Raising a lower bound a few operators at a time: 3 electrons in 7 orbitals of BeGa at 3.65 Å

BeGa, with its nuclei 3.65 Å apart along z. We keep 3 electrons in 7 localized ROHF/def2-SVP orbitals of the doublet, and freeze the other 32. Filled in the mean field: 1 = s(Be). Half filled: 2 = px(Ga). Empty: 3 = py(Ga), 4 = pz(Ga), 5 = py(Be), 6 = px(Be), 7 = pz(Be).

Let a_p and b_p remove an up and a down electron from orbital p, and E_pq = a_p†a_q + b_p†b_q. Then H = Σ h_pq E_pq + ½ Σ (pq|rs) (E_pq E_rs − δ_qr E_ps) is defined by these rounded integrals, with h_pq = h_qp and (pq|rs) = (qp|rs) = (rs|pq). Any others are set to zero. That can drop small repulsion integrals. With that and the rounding, this H is only a model of the active space. Energies are in millihartree.
h11 = −792, h22 = −487, h33 = −479, h44 = −488, h55 = −653, h66 = −647, h77 = −655, h14 = −13, h17 = −31, h26 = −32, h35 = −14, h47 = 40
(11|11) = 337, (11|22) = 141, (11|33) = 140, (11|44) = 158, (11|55) = 338, (11|66) = 335, (11|77) = 342, (22|22) = 287, (22|33) = 267, (22|44) = 269, (22|55) = 134, (22|66) = 139, (22|77) = 143, (33|33) = 318, (33|44) = 283, (33|55) = 134, (33|66) = 136, (33|77) = 142, (44|44) = 321, (44|55) = 149, (44|66) = 152, (44|77) = 161, (55|55) = 367, (55|66) = 325, (55|77) = 332, (66|66) = 361, (66|77) = 330, (77|77) = 375
(12|12) = 2, (14|14) = 9, (15|15) = 72, (16|16) = 71, (17|17) = 72, (23|23) = 17, (24|24) = 17, (26|26) = 5, (34|34) = 18, (45|45) = 3, (46|46) = 3, (47|47) = 3, (56|56) = 19, (57|57) = 20, (67|67) = 19
(11|14) = 30, (11|17) = 7, (11|26) = 20, (11|35) = −2, (11|47) = 4, (22|14) = −18, (22|17) = 25, (22|26) = −20, (22|47) = 4, (33|14) = −20, (33|17) = 25, (33|26) = −18, (33|35) = −2, (33|47) = 4, (44|14) = −22, (44|17) = 31, (44|26) = −16, (44|47) = 5, (55|14) = 33, (55|17) = 4, (55|26) = 20, (55|35) = −2, (55|47) = 4, (66|14) = 32, (66|17) = 3, (66|26) = 23, (66|35) = −2, (66|47) = 4, (77|14) = 29, (77|26) = 19, (77|35) = −2, (77|47) = 4
(12|16) = 8, (12|24) = −3, (13|34) = −3, (14|17) = −4, (14|26) = 5, (15|34) = −4, (15|37) = 2, (15|45) = 13, (16|24) = −2, (16|27) = 2, (16|46) = 13, (17|35) = 2, (17|47) = 7, (23|36) = −2, (24|46) = −2, (24|67) = −2, (25|56) = 2, (27|67) = 2, (34|57) = −2

E₀ is the lowest energy of this finite-basis H for 3 electrons with total spin 1/2. ⟨H⟩ is linear in the moments γ_pq = ⟨E_pq⟩ and Γ(pq|rs) = ⟨E_pq E_rs⟩ − δ_qr γ_ps, the spin-free one- and two-electron reduced density matrices (RDMs). As H is real, we can take the state to be real, with γ_pq = γ_qp and Γ(pq|rs) = Γ(rs|pq) = Γ(qp|sr). Minimizing ⟨H⟩ over all values of the moments that meet a chosen set of necessary conditions is a semidefinite program, and gives a lower bound (the variational 2-RDM method, or bootstrap).

Our operators are the excitations E_pq, the triplet excitations M_pq = √6 b_p†a_q, the singlet pairs S_pq = b_q a_p + b_p a_q, the triplet pairs T_pq = √6 a_q a_p, the hole pairs S† and T†, and c_p = √2 a_p and c†. The square roots only clear fractions. Averaging a state over all directions of its spin leaves γ and Γ unchanged, so we always do so, for trial states too. Then γ and Γ determine the averages of our operators' products. Normal ordering gives
⟨E_pq†E_rs⟩ = δ_pr γ_qs + Γ(qp|rs)
⟨M_pq†M_rs⟩ = 3δ_pr γ_qs − Γ(qp|rs) − 2Γ(qs|rp)
⟨S_pq†S_rs⟩ = Γ(pr|qs) + Γ(ps|qr)
⟨T_pq†T_rs⟩ = Γ(pr|qs) − Γ(ps|qr)

The N-representability conditions that we impose are:
- Sum rules, two for the number of electrons and one for the total spin: Σ γ_pp = 3, Σ_r Γ(pq|rr) = 2γ_pq and Σ Γ(pq|qp) = 0.
- Box bounds: 0 ≤ γ_pp ≤ 2, 0 ≤ Γ(pp|qq) ≤ 4, and any other γ is within ±1 and Γ within ±2.
- ⟨A†A⟩ ≥ 0 for each single operator A above.
- The square O†O has ⟨O†O⟩ ≥ 0 for every real combination O of the operators in a chosen basis, so that their moment matrix ⟨A†B⟩ is positive semidefinite. It has a block for each type of operator, and the constant 1 counts as type E. Complete blocks give the P (S, T), Q (S†, T†) and G (E, M) conditions.

This H is small enough to diagonalize, so we do that first. To make a trial state, we take the main kets of the exact lowest state, and optimize and round their amplitudes. This trial state, which we don't normalize, gives an upper bound. In its kets, pq creates the singlet pair a_p†b_q† + a_q†b_p†, pp creates a_p†b_p†, and a lone p creates a_p†.
ψ = 50|11 2⟩ − 10|55 2⟩ − 9|66 2⟩ − 9|77 2⟩ − 2|14 6⟩ + |22 6⟩ + |47 2⟩
Its energy is U ≈ −1495.155, and its correlation energy, counted from its first ket, is 41. The orbitals hold 1.81, 1.00, 0.00, 0.00, 0.07, 0.06 and 0.06 electrons. By the gap we mean U minus the lower bound, and by a gain or loss a rise or fall of the lower bound. We also solve with complete blocks beforehand, and use that bound and E₀ to judge our progress and decide when to stop.

We start from 28 operators, and add 51 by a quick search that, after each solve, takes the candidate with the highest estimated gain per operator. That gives this basis:
Complete blocks: S†
Block E: 1, E12, E14, E15, E16, E17, E22, E24, E26, E33, E34, E35, E41, E42, E43, E44, E46, E47, E55, E57, E67, E72
Block M: M14, M23, M32, M33, M55, M62, M66, M77
Block S: S11, S14, S15, S17, S22, S26, S33, S44, S45, S47, S55, S66, S77
Block T: T13, T17, T34, T35
Block c: c3, c4, c5, c7
The bound is then −1546.5.

At each step we look for single operators or small groups that would rule out the current minimizer, and shortlist them, mainly by cheap estimates that use ψ. We try each candidate by solving again, and keep the one that raises the bound most per operator. Those that we show or work through are picked afterwards: the winner, and a sample that favours large gains and violations. Choices are made before rounding, and ties or very near ties are broken arbitrarily. Gains, losses and computed bounds follow from the rounded gaps, so a very small gain or loss shows as zero. Moments, matrix entries, weights and other diagnostics are each rounded from unrounded values, so they can disagree in the last digits, or show as zero when small. Numbers are computed in floating point unless they are called proved. Proved bounds are rounded outwards, and the windows between them come from the printed numbers, as do percentages. By the minimizer we mean the optimal moments, taken near their analytic centre if they aren't unique.

In tables, O combines the new operators, and perhaps some already in the basis, so that its square has a negative average at the minimizer.

Steps 1 to 11, showing only what we keep:
step | gap | add | O | ⟨O†O⟩ | in ψ | gain
1 | 51.3 | M74 | M77 − 0.9 M55 + 0.9 M74 | −2.3 | 0.01 | 8.3
2 | 43.0 | E71 | E17 + 0.7 E35 + 0.5 E71 | −0.23 | 0.22 | 5.9
3 | 37.1 | E61 | E16 + 0.3 E61 | −0.16 | 0.028 | 5.4
4 | 31.7 | E51 | E15 + 0.3 E51 | −0.12 | 0.018 | 3.4
5 | 28.27 | E73 | E15 + 0.9 E73 | −1.4 | 0.07 | 2.68
6 | 25.59 | E53 | E17 + 0.8 E53 | −0.32 | 0.059 | 1.62
7 | 23.97 | E74 | E26 − 0.7 E14 + 0.5 E74 | −0.10 | 0.036 | 2.60
8 | 21.37 | E62 | E62 − 0.9 E47 + 0.6 E14 − 0.6 E44 | −0.31 | 0.93 | 4.36
9 | 17.01 | E11 | E26 − 0.6 E74 + 0.5 E55 + 0.4 E11 − 0.9 | −0.18 | 0.079 | 1.05
10 | 15.96 | E21 | E16 + 0.2 E21 + 0.2 E61 | −0.025 | 0.032 | 1.05
11 | 14.91 | S35 | S17 + S35 | −0.94 | 0 | 0.79

The dual solution is a certificate: it writes ⟨H⟩ as the bound plus nonnegative terms, such as weighted squares. A term's slack is its value in ψ, so the slacks add up to the gap and show where the bound, or ψ, falls short. In a tight certificate, an operator's square can therefore have a large weight only if the operator nearly annihilates ψ. A certificate's split into squares isn't unique, so squares that we quote in different places can come from different splits.

Step 12. The gap is 14.12. We try 30 candidates, and show 8.
Terms with most slack, taking at most one from each block: the square of M66 − 0.36 M14 − 0.31 M33 + 0.31 M55 + … with weight 13 has 2.6; the square of E12 + 0.46 E46 − 0.43 E42 + 0.41 E67 + … with weight 8.0 has 2.4.
(a) The minimizer has Γ(26|77) = −0.07 (0.00 in ψ; coefficient 38 in ⟨H⟩, counting every term with this moment), Γ(27|76) = −0.05 (0.00 in ψ; coefficient 4 in ⟨H⟩), Γ(67|76) = −0.06 (0.00 in ψ; coefficient 19 in ⟨H⟩), Γ(22|77) = 0.01, Γ(27|72) = −0.01 and Γ(66|77) = 0.06. For O = S27 + S67,
⟨O†O⟩ = [Γ(22|77) + Γ(27|72)] + [Γ(66|77) + Γ(67|76)] + 2[Γ(26|77) + Γ(27|76)] = 0.00 + 0.00 − 0.24 = −0.24, against 0.030 in ψ.
Adding S27 and S67 gains 0.24, though neither helps alone.
(b) The minimizer has γ47 = −0.171 (−0.01 in ψ; coefficient 80 in ⟨H⟩), Γ(34|75) = 0.177 (0.00 in ψ; coefficient −4 in ⟨H⟩), γ44 = 0.28, γ77 = 0.16, Γ(34|43) = 0, Γ(34|45) = 0.03, Γ(45|54) = −0.08, Γ(45|57) = −0.008 and Γ(57|75) = 0. For O = E57 + 0.7 E54 − 0.6 E34,
⟨O†O⟩ = [γ77 + Γ(57|75)] + 0.49[γ44 + Γ(45|54)] + 0.36[γ44 + Γ(34|43)] + 1.4[γ47 + Γ(45|57)] − 1.2Γ(34|75) − 0.84Γ(34|45) = 0.160 + 0.098 + 0.101 − 0.251 − 0.212 − 0.025 = −0.129, against 0.053 in ψ.
Adding E54 gains 0.26.
(c) The minimizer has γ35 = 0.090 (0.00 in ψ; coefficient −28 in ⟨H⟩), γ33 = 0.15, γ55 = 0.093, Γ(33|55) = 0.00, Γ(35|53) = 0.00, Γ(35|55) = 0.005 and Γ(55|55) = 0.093. For O = M55 − 0.5 M53,
⟨O†O⟩ = [3γ55 − 3Γ(55|55)] + 0.25[3γ33 − 2Γ(33|55) − Γ(35|53)] − [3γ35 − 3Γ(35|55)] = 0.000 + 0.113 − 0.255 = −0.142, against 0 in ψ.
Adding M53 gains 1.13.
Gains from other candidates: M11 → 0.60; M17 → 0.19; M22 → 0.15; M26 → 0.49; T23 and T36 → 0.48.
We keep M53, which moves an electron from py(Ga) to py(Be) and flips its spin. Since M53 takes an electron from the nearly empty py(Ga), it nearly annihilates ψ, and its square averages to about 0 there. The new certificate has M53 in the square of M55 − 0.35 M53 − 0.07 M74 + 0.07 M33 + …, with weight 14, and its cross terms with M53 supply −1.5 of the coefficient −4 of Γ(34|75) in ⟨H⟩.

Step 13. The gap is 12.99. We try 30 candidates, and show 8.
Slack in each block or other part of the certificate, leaving out any that rounds to zero: box bounds 0.2, single operators 1.6, E 7.3, M 2.5, S 1.1, S† 0.3.
The off-diagonal moments that lower the minimizer's energy most, relative to ψ, are γ47 = −0.16 (−0.01 in ψ; coefficient 80 in ⟨H⟩), Γ(14|66) = −0.09 (0.00 in ψ; coefficient 64 in ⟨H⟩) and Γ(14|77) = −0.08 (0.00 in ψ; coefficient 58 in ⟨H⟩).
The minimizer has Γ(46|67) = 0.11 (0.00 in ψ; coefficient 0 in ⟨H⟩), Γ(67|76) = −0.06 (0.00 in ψ; coefficient 19 in ⟨H⟩), γ66 = 0.10, γ77 = 0.15, Γ(46|64) = −0.03, Γ(46|76) = −0.02 and Γ(67|67) = 0.08. For O = E76 − 0.8 E46 − 0.5 E67,
⟨O†O⟩ = [γ66 + Γ(67|76)] + 0.64[γ66 + Γ(46|64)] + 0.25[γ77 + Γ(67|76)] − 1.6Γ(46|67) − Γ(67|67) + 0.8Γ(46|76) = 0.040 + 0.045 + 0.023 − 0.176 − 0.080 − 0.016 = −0.164, against 0.051 in ψ.
Adding E76 gains 0.59.
Other candidates:
add | O | ⟨O†O⟩ | in ψ | gain
E23, E63 | E23 − E63 | −0.38 | 0 | 0.32
E64 | E67 − 0.7 E42 + 0.7 E72 − 0.5 E24 + 0.5 E64 | −0.056 | 1.0 | 0.20
M26 | M26 + 0.9 M33 | −0.69 | 0.10 | 0.72
M47 | M33 + 0.9 M47 + 0.7 M62 | −0.34 | 1.6 | 0.76
S27, S67 | S27 + S67 | −0.22 | 0.030 | 0.24
T37 | T34 + 0.8 T37 | −0.082 | 0 | 0.06
T47 | T35 − T47 | −0.51 | 0 | 0.67
We keep M47, which moves an electron from pz(Be) to pz(Ga) and flips its spin.

Step 14. The gap is 12.23. We try 30 candidates, and show 8.
(a) The minimizer has Γ(23|36) = 0.36 (0.00 in ψ; coefficient −4 in ⟨H⟩), γ33 = 0.17, γ66 = 0.09, Γ(22|66) = 0.00, Γ(26|33) = 0.04, Γ(26|62) = 0.00 and Γ(33|33) = 0.00. For O = M26 + 0.9 M33,
⟨O†O⟩ = [3γ66 − 2Γ(22|66) − Γ(26|62)] + 0.81[3γ33 − 3Γ(33|33)] − 1.8[2Γ(23|36) + Γ(26|33)] = 0.27 + 0.41 − 1.37 = −0.69, against 0.10 in ψ.
Adding M26 gains 0.88.
(b) The minimizer has Γ(34|75) = 0.11 (0.00 in ψ; coefficient −4 in ⟨H⟩) and Γ(34|57) = 0.12 (0.00 in ψ; coefficient −4 in ⟨H⟩). For A = E75, B = E43, C = E34 and D = E57,
⟨A†A⟩ = γ55 + Γ(57|75) = 0.099
⟨A†B⟩ = Γ(34|75) = 0.115, ⟨B†B⟩ = γ33 + Γ(34|43) = 0.168
⟨A†C⟩ = Γ(34|57) = 0.116, ⟨B†C⟩ = Γ(34|34) = 0.000, ⟨C†C⟩ = γ44 + Γ(34|43) = 0.22
⟨A†D⟩ = Γ(57|57) = 0.080, ⟨B†D⟩ = Γ(34|57) = 0.116, ⟨C†D⟩ = Γ(34|75) = 0.115, ⟨D†D⟩ = γ77 + Γ(57|75) = 0.14
So O = A − 0.9B − 0.7C + 0.6D has ⟨O†O⟩ = −0.10, against 0.17 in ψ.
Adding E75 gains 0.11.
(c) The minimizer has Γ(37|54) = −0.13 (0.00 in ψ; coefficient 0 in ⟨H⟩), Γ(34|57) = 0.12 (0.00 in ψ; coefficient −4 in ⟨H⟩), Γ(33|55) = 0.02, Γ(35|53) = 0.02, Γ(44|77) = 0.03 and Γ(47|74) = 0.03. For O = T35 − T47,
⟨O†O⟩ = [Γ(33|55) − Γ(35|53)] + [Γ(44|77) − Γ(47|74)] − 2[Γ(34|57) − Γ(37|54)] = 0.00 + 0.00 − 0.50 = −0.50, against 0 in ψ.
Adding T47 gains 0.53.
Gains from other candidates: E23 and E63 → 0.28; M17 → 0.23; S25 and S56 → 0.18; T23 and T36 → 0.61; T26 and T47 → 0.72.
We keep M26, which moves an electron from px(Be) to px(Ga) and flips its spin. Since M26 takes an electron from the nearly empty px(Be), it nearly annihilates ψ, and its square averages to only 0.10 there. The new certificate has M26 in the square of M26 + 0.66 M33 − 0.5 M77 + 0.49 M47 + …, with weight 1.1, and its cross terms with M26 supply −2.9 of the coefficient −4 of Γ(23|36) in ⟨H⟩.

Step 15. The gap is 11.35. We try 30 candidates, and show 9.
(a) The minimizer has γ47 = −0.17 (−0.01 in ψ; coefficient 80 in ⟨H⟩). For A = M77, B = M74, C = M47 and D = M71,
⟨A†A⟩ = 3γ77 − 3Γ(77|77) = 0.2593
⟨A†B⟩ = 3γ47 − 3Γ(47|77) = −0.4531, ⟨B†B⟩ = 3γ44 − 2Γ(44|77) − Γ(47|74) = 0.838
⟨A†C⟩ = −3Γ(47|77) = 0.071, ⟨B†C⟩ = −3Γ(47|47) = −0.036, ⟨C†C⟩ = 3γ77 − 2Γ(44|77) − Γ(47|74) = 0.36
⟨A†D⟩ = 3γ17 − 3Γ(17|77) = −0.178, ⟨B†D⟩ = 3γ14 − 2Γ(14|77) − Γ(17|74) = −0.110, ⟨C†D⟩ = −3Γ(17|47) = 0.06, ⟨D†D⟩ = 3γ11 − 2Γ(11|77) − Γ(17|71) = 5.04
So O = A + 0.54B − 0.1C + 0.05D has ⟨O†O⟩ = −0.0041, against 0.016 in ψ.
Adding M71 gains 0.24.
(b) The minimizer has Γ(27|64) = −0.19 (0.00 in ψ; coefficient 0 in ⟨H⟩), γ66 = 0.10, γ77 = 0.16, Γ(27|72) = −0.04 and Γ(46|64) = −0.06. For O = E46 + 0.8 E27,
⟨O†O⟩ = [γ66 + Γ(46|64)] + 0.64[γ77 + Γ(27|72)] + 1.6Γ(27|64) = 0.040 + 0.077 − 0.304 = −0.187, against 0.079 in ψ.
Adding E27 gains 0.60.
Gains from other candidates: E64 → 0.34; E76 → 0.43; M22 → 0.12; S24 and S67 → 0.42; S34 → 0.00; T26 and T47 → 1.08; T47 → 0.48.
We keep E27, which moves an electron from pz(Be) to px(Ga).

Step 16. The gap is 10.75. We try 30 candidates, and show 13.
(a) The minimizer has Γ(11|44) = 0.47 (0.00 in ψ), γ14 = −0.088 (0.00 in ψ; coefficient −26 in ⟨H⟩), γ11 = 1.733 (1.81 in ψ), γ44 = 0.32, Γ(11|11) = 1.733, Γ(11|14) = −0.025 and Γ(14|41) = −0.18. For O = M11 + 0.6 M14,
⟨O†O⟩ = [3γ11 − 3Γ(11|11)] + 0.36[3γ44 − 2Γ(11|44) − Γ(14|41)] + 1.2[3γ14 − 3Γ(11|14)] = 0.000 + 0.072 − 0.227 = −0.155, against 0.009 in ψ.
Adding M11 gains 0.47.
(b) The minimizer has Γ(11|44) = 0.47 (0.00 in ψ) and γ47 = −0.18 (−0.01 in ψ; coefficient 80 in ⟨H⟩). For A = M66, B = M14, C = M17 and D = M47,
⟨A†A⟩ = 3γ66 − 3Γ(66|66) = 0.074
⟨A†B⟩ = −Γ(14|66) − 2Γ(16|64) = 0.094, ⟨B†B⟩ = 3γ44 − 2Γ(11|44) − Γ(14|41) = 0.207
⟨A†C⟩ = −2Γ(16|67) − Γ(17|66) = 0.014, ⟨B†C⟩ = 3γ47 − 2Γ(11|47) − Γ(14|71) = −0.165, ⟨C†C⟩ = 3γ77 − 2Γ(11|77) − Γ(17|71) = 0.30
⟨A†D⟩ = −2Γ(46|67) − Γ(47|66) = −0.066, ⟨B†D⟩ = −3Γ(14|74) = −0.004, ⟨C†D⟩ = −2Γ(14|77) − Γ(17|74) = 0.15, ⟨D†D⟩ = 3γ77 − 2Γ(44|77) − Γ(47|74) = 0.34
So O = A − 0.8B − 0.6C + 0.4D has ⟨O†O⟩ = −0.079, against 0.084 in ψ.
Adding M17 gains 0.27.
(c) The minimizer has Γ(37|54) = −0.10 (0.00 in ψ; coefficient 0 in ⟨H⟩), Γ(34|57) = 0.08 (0.00 in ψ; coefficient −4 in ⟨H⟩), Γ(33|55) = 0.01, Γ(35|53) = 0.01, Γ(44|77) = 0.04 and Γ(47|74) = 0.04. For O = T35 − T47,
⟨O†O⟩ = [Γ(33|55) − Γ(35|53)] + [Γ(44|77) − Γ(47|74)] − 2[Γ(34|57) − Γ(37|54)] = 0.00 + 0.00 − 0.36 = −0.36, against 0 in ψ.
Adding T47 gains 0.48.
Gains from other candidates: E45 → 0.06; E75 → 0.15; E76 → 0.39; E77 → 0.04; M22 → 0.06; S16 and S24 → 0.83; S16, S24 and S46 → 1.76; S16 and S46 → 1.05; S57 → 0.04; T37 → 0.01.
We keep S16, S24 and S46. The new certificate has S16 in the square of S16 + 0.79 S46 − 0.53 S24, with weight 11, and its cross terms with S16 supply 17 of the coefficient 64 of Γ(14|66) in ⟨H⟩.

Step 17. The gap is 8.99. We try 30 candidates, and show 6.
Terms with most slack: the square of E12 + 0.68 E46 + 0.31 E16 − 0.27 E42 + … with weight 11 has 2.1; the square of S66 + 0.89 S35 + 0.6 S44 + 0.54 S77 + … with weight 10 has 1.0; the square of M66 − 0.16 M77 − 0.14 M33 − 0.14 M62 + … with weight 13 has 0.9.
add | O | ⟨O†O⟩ | in ψ | gain
E31 | E15 + 0.2 E51 + 0.1 E31 | −0.016 | 0.018 | 0.23
M17 | M77 + 0.7 M14 + 0.6 M17 + 0.5 M74 − 0.4 M47 | −0.087 | 0.065 | 0.39
M35 | M35 + 0.8 M55 + 0.7 M47 − 0.4 M33 | −0.30 | 0.30 | 0.51
S67 | S24 − S67 | −0.26 | <0.001 | 0.32
T47 | T35 − T47 | −0.33 | 0 | 0.57
T57 | T34 + 0.8 T57 | −0.12 | 0 | 0.03
We keep T47, which takes a triplet pair from pz(Ga) and pz(Be). The new certificate has T47 in the square of T47 + 0.42 T17 − 0.11 T35, with weight 8.9, and its cross terms with T47 supply −1.9 of the coefficient −4 of Γ(34|57) in ⟨H⟩.

Step 18. The gap is 8.42. We try 31 candidates, and show 9.
(a) The minimizer has Γ(34|75) = 0.17 (0.00 in ψ; coefficient −4 in ⟨H⟩) and Γ(35|55) = 0.034 (0.000 in ψ; coefficient −4 in ⟨H⟩). For A = M55, B = M35 and C = M47,
⟨A†A⟩ = 3γ55 − 3Γ(55|55) = 0.03
⟨A†B⟩ = −3Γ(35|55) = −0.10, ⟨B†B⟩ = 3γ55 − 2Γ(33|55) − Γ(35|53) = 0.22
⟨A†C⟩ = −2Γ(45|57) − Γ(47|55) = −0.08, ⟨B†C⟩ = −2Γ(34|75) − Γ(35|74) = −0.27, ⟨C†C⟩ = 3γ77 − 2Γ(44|77) − Γ(47|74) = 0.31
So O = A + 0.9B + 0.7C has ⟨O†O⟩ = −0.27, against 0.26 in ψ.
Adding M35 gains 0.69.
(b) The minimizer has Γ(27|46) = 0.07 (0.00 in ψ; coefficient 0 in ⟨H⟩), Γ(26|47) = 0.07 (0.00 in ψ; coefficient 0 in ⟨H⟩), Γ(22|44) = 0.00, Γ(24|42) = 0.00, Γ(66|77) = 0.01 and Γ(67|76) = −0.01. For O = S24 − S67,
⟨O†O⟩ = [Γ(22|44) + Γ(24|42)] + [Γ(66|77) + Γ(67|76)] − 2[Γ(26|47) + Γ(27|46)] = 0.00 + 0.00 − 0.28 = −0.28, against less than 0.001 in ψ.
Adding S67 gains 0.39.
(c) The minimizer has Γ(24|76) = 0.12 (0.00 in ψ; coefficient −4 in ⟨H⟩) and Γ(26|74) = −0.07 (0.00 in ψ; coefficient 0 in ⟨H⟩). For A = T46, B = T27 and C = T67,
⟨A†A⟩ = Γ(44|66) − Γ(46|64) = 0.06
⟨A†B⟩ = Γ(24|76) − Γ(26|74) = 0.19, ⟨B†B⟩ = Γ(22|77) − Γ(27|72) = 0.12
⟨A†C⟩ = Γ(46|67) − Γ(47|66) = 0.11, ⟨B†C⟩ = Γ(26|77) − Γ(27|76) = 0.03, ⟨C†C⟩ = Γ(66|77) − Γ(67|76) = 0.02
So O = A − 0.7B − 0.6C has ⟨O†O⟩ = −0.25, against 0.048 in ψ.
Adding T27, T46 and T67 gains 0.19, though none of them helps alone.
Gains from other candidates: E23 and E25 → 0.00; E31 → 0.22; S12 → 0.13; S27 → 0.10; S37 → 0.21; T26 → 0.04.
We keep M35, which moves an electron from py(Be) to py(Ga) and flips its spin. The new certificate has M35 in the square of M55 + 0.38 M35 − 0.22 M53 + 0.19 M47 + …, with weight 10, and its cross terms with M35 supply −2.9 of the coefficient −4 of Γ(34|75) in ⟨H⟩.

Step 19. The gap is 7.73. We try 30 candidates, and show 12.
Slack by part: box bounds 0.1, single operators 1.2, E 4.3, M 1.3, S 0.8.
(a) The minimizer has Γ(26|47) = 0.08 (0.00 in ψ; coefficient 0 in ⟨H⟩), Γ(27|46) = 0.05 (0.00 in ψ; coefficient 0 in ⟨H⟩), Γ(22|44) = 0.00, Γ(24|42) = 0.00, Γ(66|77) = 0.01 and Γ(67|76) = −0.01. For O = S24 − S67,
⟨O†O⟩ = [Γ(22|44) + Γ(24|42)] + [Γ(66|77) + Γ(67|76)] − 2[Γ(26|47) + Γ(27|46)] = 0.00 + 0.00 − 0.26 = −0.26, against less than 0.001 in ψ.
Adding S67 gains 0.25.
(b) The minimizer has Γ(11|14) = −0.077 (0.00 in ψ; coefficient 60 in ⟨H⟩), Γ(11|44) = 0.29 (0.00 in ψ), γ11 = 1.758 (1.81 in ψ), γ14 = −0.042, γ44 = 0.208, Γ(11|11) = 1.758 and Γ(14|41) = −0.07. For O = M11 − 0.6 M14,
⟨O†O⟩ = [3γ11 − 3Γ(11|11)] + 0.36[3γ44 − 2Γ(11|44) − Γ(14|41)] − 1.2[3γ14 − 3Γ(11|14)] = 0.000 + 0.041 − 0.126 = −0.085, against 0.0094 in ψ.
Adding M11 gains 0.32.
Gains from other candidates: E13 and E45 → 0.23; E64 → 0.01; E75 → 0.15; E76 → 0.01; E77 → 0.26; M11 and M44 → 0.52; M16, M24 and M61 → 0.04; S13 → 0.04; S37 → 0.05; T14 → 0.28.
We keep M11, which flips the spin in s(Be).

Step 20. The gap is 7.41. We try 31 candidates, and show 12.
(a) The minimizer has Γ(23|36) = 0.086 (0.00 in ψ; coefficient −4 in ⟨H⟩), Γ(23|52) = 0.075 (0.00 in ψ; coefficient 0 in ⟨H⟩), γ35 = 0.039 (0.00 in ψ; coefficient −28 in ⟨H⟩), γ33 = 0.100, γ55 = 0.09, Γ(23|32) = 0, Γ(25|36) = −0.04, Γ(25|52) = 0 and Γ(36|63) = −0.02. For O = E23 − 0.9 E25 − 0.8 E63,
⟨O†O⟩ = [γ33 + Γ(23|32)] + 0.81[γ55 + Γ(25|52)] + 0.64[γ33 + Γ(36|63)] − 1.8[γ35 + Γ(23|52)] − 1.6Γ(23|36) + 1.44Γ(25|36) = 0.100 + 0.073 + 0.051 − 0.205 − 0.138 − 0.058 = −0.177, against 0.029 in ψ.
Adding E23, E25 and E63 gains 0.00. The new minimizer satisfies this square mainly by moving Γ(23|52) from 0.08 to −0.08.
(b) The minimizer has Γ(34|75) = 0.112 (0.00 in ψ; coefficient −4 in ⟨H⟩), γ55 = 0.085, γ77 = 0.12, Γ(34|43) = 0.00, Γ(34|57) = 0.00, Γ(57|57) = 0.073 and Γ(57|75) = −0.010. For O = E75 − 0.8 E43 − 0.5 E57,
⟨O†O⟩ = [γ55 + Γ(57|75)] + 0.64[γ33 + Γ(34|43)] + 0.25[γ77 + Γ(57|75)] − 1.6Γ(34|75) − Γ(57|57) + 0.8Γ(34|57) = 0.075 + 0.064 + 0.028 − 0.179 − 0.073 + 0.000 = −0.085, against 0.022 in ψ.
Adding E75 gains 0.21.
(c) The minimizer has Γ(26|47) = 0.08 (0.00 in ψ; coefficient 0 in ⟨H⟩), Γ(27|46) = 0.05 (0.00 in ψ; coefficient 0 in ⟨H⟩), Γ(22|44) = 0, Γ(24|42) = 0, Γ(66|77) = 0.02 and Γ(67|76) = −0.01. For O = S24 − S67,
⟨O†O⟩ = [Γ(22|44) + Γ(24|42)] + [Γ(66|77) + Γ(67|76)] − 2[Γ(26|47) + Γ(27|46)] = 0.00 + 0.01 − 0.26 = −0.25, against less than 0.001 in ψ.
Adding S67 gains 0.34.
Gains from other candidates: M16, M42 and M61 → 0.04; M44 → 0.20; M71 → 0.11; S12 → 0.22; S13 → 0.00; T14 → 0.23; T15 → 0.02; T37 → 0.00; T45 → 0.00.
We keep S67, which takes a singlet pair from px(Be) and pz(Be).

Step 21. The gap is 7.07. We try 30 candidates, and show 9.
(a) The minimizer has γ11 = 1.77 (1.81 in ψ) and Γ(11|14) = −0.04 (0.00 in ψ; coefficient 60 in ⟨H⟩). For A = M11, B = M14, C = M33 and D = M71,
⟨A†A⟩ = 3γ11 − 3Γ(11|11) = 0.0217
⟨A†B⟩ = 3γ14 − 3Γ(11|14) = 0.0366, ⟨B†B⟩ = 3γ44 − 2Γ(11|44) − Γ(14|41) = 0.134
⟨A†C⟩ = −Γ(11|33) − 2Γ(13|31) = 0.029, ⟨B†C⟩ = −2Γ(13|34) − Γ(14|33) = −0.067, ⟨C†C⟩ = 3γ33 − 3Γ(33|33) = 0.33
⟨A†D⟩ = −3Γ(11|17) = 0.154, ⟨B†D⟩ = −3Γ(14|17) = −0.26, ⟨C†D⟩ = −2Γ(13|37) − Γ(17|33) = 0.06, ⟨D†D⟩ = 3γ11 − 2Γ(11|77) − Γ(17|71) = 5.24
So O = A − 0.4B − 0.2C − 0.05D has ⟨O†O⟩ = −0.0068, against 0.018 in ψ.
Adding M71 gains 0.08.
(b) The minimizer has Γ(12|24) = 0.17 (0.00 in ψ; coefficient −6 in ⟨H⟩) and Γ(11|22) = 1.34 (1.80 in ψ). For A = S24, B = S46 and C = S12,
⟨A†A⟩ = Γ(22|44) + Γ(24|42) = 0.00
⟨A†B⟩ = Γ(24|46) + Γ(26|44) = 0.000, ⟨B†B⟩ = Γ(44|66) + Γ(46|64) = 0.01
⟨A†C⟩ = Γ(12|24) + Γ(14|22) = 0.17, ⟨B†C⟩ = Γ(14|26) + Γ(16|24) = −0.17, ⟨C†C⟩ = Γ(11|22) + Γ(12|21) = 0.71
So O = A − 0.9B − 0.4C has ⟨O†O⟩ = −0.14, against 0.12 in ψ.
Adding S12 gains 0.30.
Gains from other candidates: E54 → 0.00; E75 → 0.24; E76 → 0.04; M17 → 0.15; M22 → 0.01; S34 → 0.00; T14 → 0.22.
We keep S12, which takes a singlet pair from s(Be) and px(Ga).

Step 22. The gap is 6.77. We try 31 candidates, and show 10.
add | O | ⟨O†O⟩ | in ψ | gain
E75 | E75 − 0.7 E43 − 0.5 E57 | −0.076 | 0.022 | 0.23
M17 | M26 − 0.7 M17 + 0.6 M33 | −0.090 | 0.18 | 0.21
M44 | M11 + 0.6 M47 + 0.5 M44 | −0.082 | 0.054 | 0.25
M71 | M77 + 0.5 M74 − 0.3 M11 − 0.2 M47 + 0.05 M71 | −0.010 | 0.018 | 0.14
S27 | S24 − S27 | −0.23 | 0.036 | 0.11
S34 | S34 − S45 | −0.082 | 0 | 0.00
T14 | T17 + 0.6 T14 | −0.074 | 0 | 0.26
T24, T46, T67 | T24 − 0.9 T67 + 0.4 T46 | −0.30 | 0.002 | 0.25
T24, T67 | T24 − 0.9 T67 | −0.24 | 0.001 | 0.19
T26 | T26 − 0.9 T47 | −0.21 | 0.089 | 0.12
We keep T14, which takes a triplet pair from s(Be) and pz(Ga).

Step 23. The gap is 6.51. We try 30 candidates, and show 6.
Terms with most slack: the square of E12 + 0.61 E46 + 0.49 E16 + 0.34 E27 + … with weight 9.1 has 1.3; the square of M66 − 0.59 M77 + 0.38 M11 + 0.28 M47 + … with weight 13 has 1.0.
Gains from some candidates: E45 → 0.06; M17 → 0.22; M44 → 0.20; M71 → 0.09; T23 and T36 → 0.22; T26 → 0.16.
A larger group can help where its members can't. So when progress is slow, we may also add many of a block's operators at once, and repeatedly drop those that the certificate needs least. Of the groups along the way that are small enough for one step (never over 14) and keep over 15% of the gain that the pruning starts with, we take the one that gains most per operator. Blocks that are hardly violated or lack fewer than four operators are left out. A dash means that the operators added gain too little to be worth pruning, or that pruning left no such group.
block | lowest eigenvalue if complete | missing operators | gain from all | group left by pruning | its gain | per operator
E | −0.081 | 18 | 1.17 | E13, E66, E75, E77 | 0.42 | 0.11
M | −0.18 | 35 | 1.39 | M17, M71 | 0.47 | 0.24
S | −0.15 | 9 | 0.86 | S13, S23, S25, S27, S34, S36, S37, S57 | 0.84 | 0.11
T | −0.17 | 15 | 1.32 | T12, T15, T16, T23, T24, T26, T27, T36, T37, T45, T46, T57, T67 | 1.25 | 0.10
We keep M17 and M71.

Step 24. The gap is 6.04. We try 38 candidates, and show 7.
add | O | ⟨O†O⟩ | in ψ | gain
E45 | E45 + 0.6 E57 − 0.5 E73 − 0.4 E34 | −0.037 | 0.085 | 0.05
E75 | E57 − 0.7 E34 − 0.7 E75 | −0.049 | 0.0054 | 0.16
M41 | M17 + 0.7 M14 + 0.3 M33 + 0.25 M26 − 0.17 M71 + 0.04 M41 | −0.0048 | 0.0085 | 0.05
S23, S36 | S23 − S36 | −0.30 | 0 | 0.36
T26 | T26 − 0.9 T47 | −0.21 | 0.089 | 0.13
T37 | T34 + 0.4 T37 | −0.016 | 0 | 0.01
T57 | T34 + 0.9 T57 | −0.14 | 0 | 0.05
We keep S23 and S36.

At step 24 we also tried adding many operators at once and pruning them, but got no better small group. With 28 operators added, the bound is −1500.84 and the gap is 5.68. We stop here to keep the program small.

Gains from completing one block: E → 1.04; M → 0.92; S → 0.43; T → 1.46; T† → 0.00.
Completing every block, which gives all of P, Q and G, would leave a gap of 1.919. Adding the T1 and T2 conditions as well, ⟨O†O + OO†⟩ ≥ 0 for every cubic O, would leave 0.588.

The sum-of-squares certificate for the conditions that we chose, rounded to rational numbers and verified in exact arithmetic, proves E₀ ≥ −1500.84. These are some of its main squares:
weight | operator | slack
78 | E17 + 0.2 E71 + 0.19 E14 − 0.1 + … | 0.3
77 | E16 + 0.2 E61 + 0.09 E12 + 0.05 E21 + … | 0.2
56 | E15 + 0.2 E51 − 0.06 E43 − 0.06 E34 + … | 0.01
51 | S55 + 0.24 S11 + 0.13 S14 + 0.1 S77 + … | 0.01
38 | S66 + 0.23 S11 + 0.15 S14 + 0.11 S77 + … | 0.1
30 | S77 + 0.21 S14 + 0.21 S11 + 0.14 S17 + … | 0.1
To see why E17 and E71 go together, note that E17|77 2⟩ = E71|11 2⟩. These kets have amplitudes −9 and 50 in ψ, so they cancel in E17 + 0.18 E71. Its square averages to 0.00081 in ψ, against 0.059 for E17 alone.
Note that E16|66 2⟩ = E61|11 2⟩. These kets have amplitudes −9 and 50 in ψ, so they cancel in E16 + 0.18 E61. Its square averages to 0.0018 in ψ, against 0.060 for E16 alone.
Note that E15|55 2⟩ = E51|11 2⟩. These kets have amplitudes −10 and 50 in ψ, so they cancel in E15 + 0.2 E51. Its square averages to 0.00012 in ψ, against 0.072 for E15 alone.

With the trial state, we have proved −1500.84 ≤ E₀ ≤ −1495.15, a window of 5.69, or 14% of ψ's correlation energy. Our earlier diagonalization gave E₀ ≈ −1495.67, so the lower bound is off by 5.17 and the upper by 0.52.